Ising model on the centred rectangular lattice, with J₁, J₂, J₃, W₁, W₂ and h

The infinite centred rectangular lattice consists of the integer points (x, y) with x + y even, with metric R² = x² + 2y². Each site has a spin σ = ±1, and H = Σ J σᵢσⱼ + Σ W σᵢσⱼσₖ − Σ h σᵢ, counting each pair once, with couplings labelled by symmetry class. W₁ acts on every image of the triangle (0,0), (2,0), (1,1) (2 per site). W₂ acts on every image of the triangle (0,0), (1,1), (0,2) (2 per site).

class | R² | example | pairs per site
1 | 3 | (0,0) to (1,1) | 2
2 | 4 | (0,0) to (2,0) | 1
3 | 8 | (0,0) to (0,2) | 1

Bound the ground-state energy per site, E₀, for (J₁, J₂, J₃, W₁, W₂, h) = (4, 2, −1, −2, 1, 1), (5, −1, 1, −1, −1, 1), (3, 2, 1, 1, 1, 19), (4, −1, 3, 2, 2, 3) and (−20, 11, −4, 9, 2, 1).

With spatial averages M = ⟨σ⟩, C = ⟨σᵢσⱼ⟩ and T = ⟨σᵢσⱼσₖ⟩, the energy per site is E = 2J₁C₁ + J₂C₂ + J₃C₃ + 2W₁T₁ + 2W₂T₂ − hM. An inequality that holds in every state of a small cluster can be averaged over all the cluster's symmetry images. That makes it a linear constraint on these moments in any configuration, periodic or not. Below, a, b, c, … are the values on a cluster's sites, in order, and brackets give the classes of their pairs. Each step adds a constraint that the last optimum violates, and minimizes E again. The steps were picked from a wider search, with the final certificate known.

For (4, 2, −1, −2, 1, 1), E = −M + 8C₁ + 2C₂ − C₃ − 4T₁ + 2T₂. Term by term, E ≥ −18 at the moments (M, C₁, C₂, C₃, T₁, T₂) = (1, −1, −1, 1, 1, −1).
On the pair a (0,0), b (2,0) [in class 2], L₁ = ⟨(1−a)(1−b)⟩ = 1 − 2M + C₂ ≥ 0. It was −2 at the last optimum; now linear programming gives E ≥ −17 at (0, −1, −1, 1, 1, −1).
On the triangle a (0,0), b (2,0), c (1,1) [ac, bc in class 1; ab in 2], ⟨(a+b+c)²⟩ = 3 + 4C₁ + 2C₂ ≥ 1, as the sum is odd, so L₂ = 1 + 2C₁ + C₂ ≥ 0. It was −2; now E ≥ −14 at (1, −1, 1, 1, 1, −1).
On (0,0), (1,1) [in class 1], L₃ = ⟨(1−a)(1−b)⟩ = 1 − 2M + C₁ ≥ 0. It was −2; now E ≥ −13 at (0, −1, 1, 1, 1, −1).
On (0,0), (2,0), (1,1) [ab in class 2; abc in T₁], ⟨(1−a)(1+b)(1+c) + (1+a)(1−b)(1+c)⟩ = 2 + 2M − 2C₂ − 2T₁, so L₄ = 1 + M − C₂ − T₁ ≥ 0. It was −1; now E ≥ −58/5 at (1/5, −3/5, 1/5, 1, 1, −1).
On (0,0), (2,0), (1,1) [ac, bc in 1; ab in 2; abc in T₁], L₅ = ⟨(1−a)(1−b)(1−c)⟩ = 1 − 3M + 2C₁ + C₂ − T₁ ≥ 0. It was −8/5; now E ≥ −10 at (−1/3, −1/3, −1/3, 1, 1, −1).
On (0,0), (1,1), (0,2) [ab, bc in 1; ac in 3; abc in T₂], L₆ = ⟨(1+a)(1+b)(1+c)⟩ = 1 + 3M + 2C₁ + C₃ + T₂ ≥ 0. It was −2/3; now E ≥ −44/5 at (−1/5, −1/5, −1/5, 1, 1, −1).
On (0,0), (1,1), (0,2) [ac in class 3; abc in T₂], ⟨(1−a)(1−b)(1+c) + (1+a)(1−b)(1−c)⟩ = 2 − 2M − 2C₃ + 2T₂, so L₇ = 1 − M − C₃ + T₂ ≥ 0. It was −4/5; now E ≥ −26/3 at (−1/3, −1/3, −1/3, 1, 1, −1/3).
The certificate is E + 26/3 = (8/3)L₂ + (3/2)L₄ + (5/6)L₅ + (1/2)L₆ + (3/2)L₇ + (5/3)(1 − T₁), in which no term is negative. From above, a search of periodic cells suggests σ = +1 only where x ≡ 0 mod 3 (3-site cell). Per cell 4 of 6, 2 of 3 and 0 of 3 pairs are antiparallel, which matches the optimum, so E₀ = −26/3.
Relative to the ordering energy (a uniformly random configuration’s energy minus this one’s), 26/3, the gap went 108%, 96%, 62%, 50%, 34%, 15%, 1.5%, 0, and dropping one constraint reopens it to 2.2% (L₄), 15% (L₅), 7.7% (L₆) or 1.5% (L₇). Dropping just L₂ costs nothing. For general couplings the multipliers are (2J₁ + J₂ − 3J₃ − 4W₂ − h)/3 on L₂, (2J₁ − 2J₂ − J₃ − 2W₂)/2 on L₄, (2J₁ − 2J₂ + 3J₃ + 2W₂ + 2h)/6 on L₅, (J₃ + 2W₂)/2 on L₆, (2W₂ − J₃)/2 on L₇ and (4J₂ + 2W₂ − 4J₁ − 6W₁ − h)/3 on (1 − T₁). Varying W₂ alone, the proof holds for 1/2 ≤ W₂ ≤ 5/2.

For (5, −1, 1, −1, −1, 1), E = −M + 10C₁ − C₂ + C₃ − 2T₁ − 2T₂. With L₁ to L₇, E ≥ −13 at (0, −1, 1, 0, 0, 1).
On (0,0), (1,1), (0,2) [ab, bc in 1; ac in 3], (a+b+c)² ≥ 1 gives L₈ = 1 + 2C₁ + C₃ ≥ 0. It was −1; now E ≥ −12 at (0, −1, 1, 1, 0, 1).
On the sites of L₇, ⟨(1−a)(1+b)(1+c) + (1+a)(1+b)(1−c)⟩ = 2 + 2M − 2C₃ − 2T₂, so L₉ = 1 + M − C₃ − T₂ ≥ 0. It was −1; now E ≥ −10 at (0, −1, 1, 1, 0, 0).
The certificate is E + 10 = (3/4)L₂ + (9/4)L₃ + (15/8)L₄ + (1/8)L₅ + 3L₈ + 2L₉. Take σ = −1 only where x ≡ 0 mod 2 (2-site cell). Per cell 4 of 4, 0 of 2 and 0 of 2 pairs are antiparallel, which matches the optimum, so E₀ = −10.
Relative to the ordering energy, 10, the gap went 30%, 20%, 0, and dropping one constraint reopens it to 4.3% (L₄), 2.0% (L₅), 30% (L₈) or 20% (L₉). Dropping just L₂ or L₃ costs nothing. As M = (1/4)L₂ − (1/4)L₃ + (1/8)L₄ − (1/8)L₅, any configuration within ε of E₀ has −ε ≤ M ≤ (1/3)ε.

For (3, 2, 1, 1, 1, 19), E = −19M + 6C₁ + 2C₂ + C₃ + 2T₁ + 2T₂. With L₁ to L₉, E ≥ −16 at (1, 1, 1, −1, −1, −1).
On (0,0), (0,2) [in class 3], L₁₀ = ⟨(1−a)(1−b)⟩ = 1 − 2M + C₃ ≥ 0. It was −2; now E ≥ −40/3 at (1/3, −1/3, −1/3, −1/3, −1, −1).
On the rhombus a (1,−1), b (0,0), c (2,0), d (1,1) [ab, ac, bd, cd in 1; bc in 2; ad in 3], ⟨(a+b+c+d−1)²⟩ = 5 − 8M + 8C₁ + 2C₂ + 2C₃ ≥ 1, so L₁₁ = 2 − 4M + 4C₁ + C₂ + C₃ ≥ 0. It was −4/3; now E ≥ −25/2 at (1/2, 0, 0, 0, −1, −1/2).
On the sites of L₄, ⟨(1−a)(1+b)(1−c) + (1+a)(1−b)(1−c)⟩ = 2 − 2M − 2C₂ + 2T₁, so L₁₂ = 1 − M − C₂ + T₁ ≥ 0. It was −1/2; now E ≥ −23/2 at (1/2, 0, 0, 0, −1/2, −1/2).
The certificate is E + 23/2 = (21/8)L₁ + (1/2)L₃ + 2L₇ + (13/8)L₁₀ + (11/8)L₁₁ + 2L₁₂. Take σ = −1 only at (0,0), with periods (2,2), (2,−2) (4-site cell). Per cell 4 of 8, 2 of 4 and 2 of 4 pairs are antiparallel, which matches the optimum, so E₀ = −23/2.
Relative to the ordering energy, 23/2, the gap went 39%, 16%, 8.7%, 0, and dropping one constraint reopens it to 22% (L₁), 8.7% (L₇), 13% (L₁₀), 16% (L₁₁) or 8.7% (L₁₂). Dropping just L₃ costs nothing. The simpler choice of σ = −1 only where x ≡ 0 mod 3 (3-site cell) has moments (1/3, −1/3, −1/3, 1, −1, 1/3), so the certificate's nonzero term is L₁₀ = 4/3, and it lies (13/8)·(4/3) = 13/6 above the lower bound.

For (4, −1, 3, 2, 2, 3), E = −3M + 8C₁ − C₂ + 3C₃ + 4T₁ + 4T₂. With L₁ to L₁₂, E ≥ −139/13 at (3/13, −1/13, −3/13, −7/13, −1, −1).
On the sites of L₆, L₁₃ = ⟨(1−a)(1+b)(1−c)⟩ = 1 − M − 2C₁ + C₃ + T₂ ≥ 0. It was −8/13; now E ≥ −53/5 at (1/5, −1/5, −1/5, −1/5, −1, −1).
On the rhombus a (1,−1), b (0,0), c (2,0), d (1,1), add these lines, whose means follow the arrows:
  b + c → 2M
  ab + ac + bd + cd → 4C₁
  2ad → 2C₃
  2(abc + bcd) → 4T₁
  abd + acd → 2T₂
Over 2⁴ states the least sum is −2, so L₁₄ = 1 + M + 2C₁ + C₃ + 2T₁ + T₂ ≥ 0. It was −12/5; now E ≥ −25/3 at (1/3, −1/3, 1, −1/3, 1/3, −1).
The certificate is E + 25/3 = (7/3)L₃ + (5/6)L₈ + (1/6)L₁₀ + 2L₁₄ + (1 − C₂) + 2(1 + T₂). Take σ = −1 only where y ≡ 0 mod 3 (3-site cell). Per cell 4 of 6, 0 of 3 and 2 of 3 pairs are antiparallel, which matches the optimum, so E₀ = −25/3.
Relative to the ordering energy, 25/3, the gap went 28%, 27%, 0, and dropping one constraint reopens it to 27% (L₁₄). Dropping just L₃, L₈ or L₁₀ costs nothing. As T₁ = 1/3 + (1/6)L₃ − (7/12)L₈ + (1/12)L₁₀ + (1/2)L₁₄ − (1/2)(1 + T₂), any configuration within ε of E₀ has 1/3 − (7/10)ε ≤ T₁ ≤ 1/3 + (1/2)ε.

For (−20, 11, −4, 9, 2, 1), E = −M − 40C₁ + 11C₂ − 4C₃ + 18T₁ + 4T₂. With L₁ to L₁₄, E ≥ −76 at (−1, 1, −1, 1, −1, −1).
On the sites of L₂, (a+b−c)² ≥ 1 gives L₁₅ = 1 − 2C₁ + C₂ ≥ 0. It was −2; now E ≥ −54 at (−1, 1, 1, 1, −1, −1).
The certificate is E + 54 = L₇ + 11L₁₅ + 18(1 − C₁) + 3(1 − C₃) + 18(1 + T₁) + 3(1 + T₂). Take σ = −1 everywhere. Per cell 0 of 2, 0 of 1 and 0 of 1 pairs are antiparallel, which matches the optimum, so E₀ = −54.
Relative to the ordering energy, 54, the gap went 41%, 0, and dropping one constraint reopens it to 41% (L₁₅). Dropping just L₇ costs nothing. For general couplings the multipliers are h on L₇, J₂ on L₁₅, −2J₁ − 2J₂ on (1 − C₁), −J₃ − h on (1 − C₃), 2W₁ on (1 + T₁) and 2W₂ − h on (1 + T₂). Varying h alone, the proof holds for 0 ≤ h ≤ 4.

The searches whose results were kept took 0.4 s.